A spin-1 Coulomb problem with Rashba coupling, in a Zeeman field

In effective atomic units, H = ½p² + (S_xp_y − S_yp_x) − 0.25S_z − 1/r, with spin-1 matrices S. Enclose E, the second level with J_z = L_z + S_z = 1, in the 2D continuum.

Bounds are rounded outwards (lower ones down, upper ones up), and each ε up to which W ≥ 0 is proved is rounded down. Gaps and percentages come from the printed numbers.

Without the attraction, H₀ has the lowest band ½p² − √(p_y² + p_x² + 0.25²). At its minimum the spin makes an angle with the field whose cosine is 0.25, and the energy is E₀ = −1²/2 − 0.25²/2 = −0.53125.

Giving 0.2p² to the attraction puts its second level in this sector, n = 3/2, at −(2/9)/0.4. Then the band of H₀ − 0.2p² starts at −1²/1.2 − 0.6·0.25²/2 = −409/480. Together, E ≥ −1.4077.

To prove E ≥ ε, show that H − ε has at most one negative eigenvalue. For a share t of the kinetic energy, write H − ε = [t(p² + λ²)/2 − 1/r] + W. The bracket is diagonal in the Sturmians, which are Coulomb functions with the common exponent λ and ⟨1/r⟩ = 1. Its entries are tλn − 1, with n = radial nodes + |m| + ½, so only the first few are negative. If W ≥ 0, then W ≥ WP(PWP)⁻¹PW for any projector P (Aronszajn), and with P on a few Sturmians that leaves a finite matrix.

Now P takes all Sturmians with n ≤ N. The upper bound is Rayleigh–Ritz's in the same shells, with its own λ, and both are checked in interval arithmetic.
N | functions | λ | t | lower | upper | gap/binding | seconds, given λ
3/2 | 3 | 1.4 | 0.34 | −1.12 | −0.47 | 1.9 | 0.009
5/2 | 6 | 1.2 | 0.32 | −0.99 | −0.69 | 0.90 | 0.009
9/2 | 12 | 1.2 | 0.258 | −0.884 | −0.848 | 0.11 | 0.01
13/2 | 18 | 1.2 | 0.248 | −0.8676 | −0.8641 | 0.010 | 0.01
19/2 | 27 | 1.2 | 0.247 | −0.865989 | −0.865908 | 2.4e-4 | 0.01
27/2 | 39 | 1.2 | 0.247 | −0.86595365 | −0.86595326 | 1.2e-6 | 0.01
39/2 | 57 | 1.2 | 0.24 | −0.86595349071 | −0.86595349060 | 3.3e-10 | 0.01
The binding energy obeys 0.33470349060 ≤ E₀ − E ≤ 0.33470349071, and relative gaps use its lower end. The earlier lower bound falls short of the best upper one by 162% (shared kinetic energy).

At N = 19/2 and λ = 1.2, a small t leaves more Sturmians with tλn < 1, and a large t makes W ≥ 0 fail sooner:
t | 1/(tλ) | W ≥ 0 is proved up to ε = | lower
0.02 | 41.7 | −0.5553 | none found
0.06 | 13.9 | −0.6045 | none found
0.1 | 8.33 | −0.6557 | −0.8671
0.247 | 3.37 | −0.8654 | −0.865989
0.49 | 1.70 | −1.3492 | −1.350

The best Ritz function's moments (uncertified) are ⟨1/r⟩ ≈ 0.563, ⟨r⟩ ≈ 2.36, ⟨S_xp_y − S_yp_x⟩ ≈ −0.938 and ⟨S_z⟩ ≈ 0.463. The weights of abs(m) = 0, 1 and 2 are 0.55195, 0.35868 and 0.08937.

Other levels, bounded the same way:
sector | level | lower | upper | level − E ≥ | ≤
J_z = 0 | 1 | −2.88622 | −2.88620 | −2.02027 | −2.02024
J_z = 2 | 1 | −1.04631 | −1.04630 | −0.18036 | −0.18034
J_z = −1 | 1 | −2.33899 | −2.33895 | −1.47304 | −1.47299
J_z = 1 | 1 | −2.74069 | −2.74066 | −1.87474 | −1.87470

Varying the Zeeman field:
Zeeman field | E₀ | binding at least | at most
0 | −0.5 | 0.28791 | 0.28792
0.125 | −65/128 | 0.30884 | 0.30885
0.25 | −0.53125 | 0.33470 | 0.33471
0.5 | −0.625 | 0.38345 | 0.38347
1 | −1 | 0.39583 | 0.39584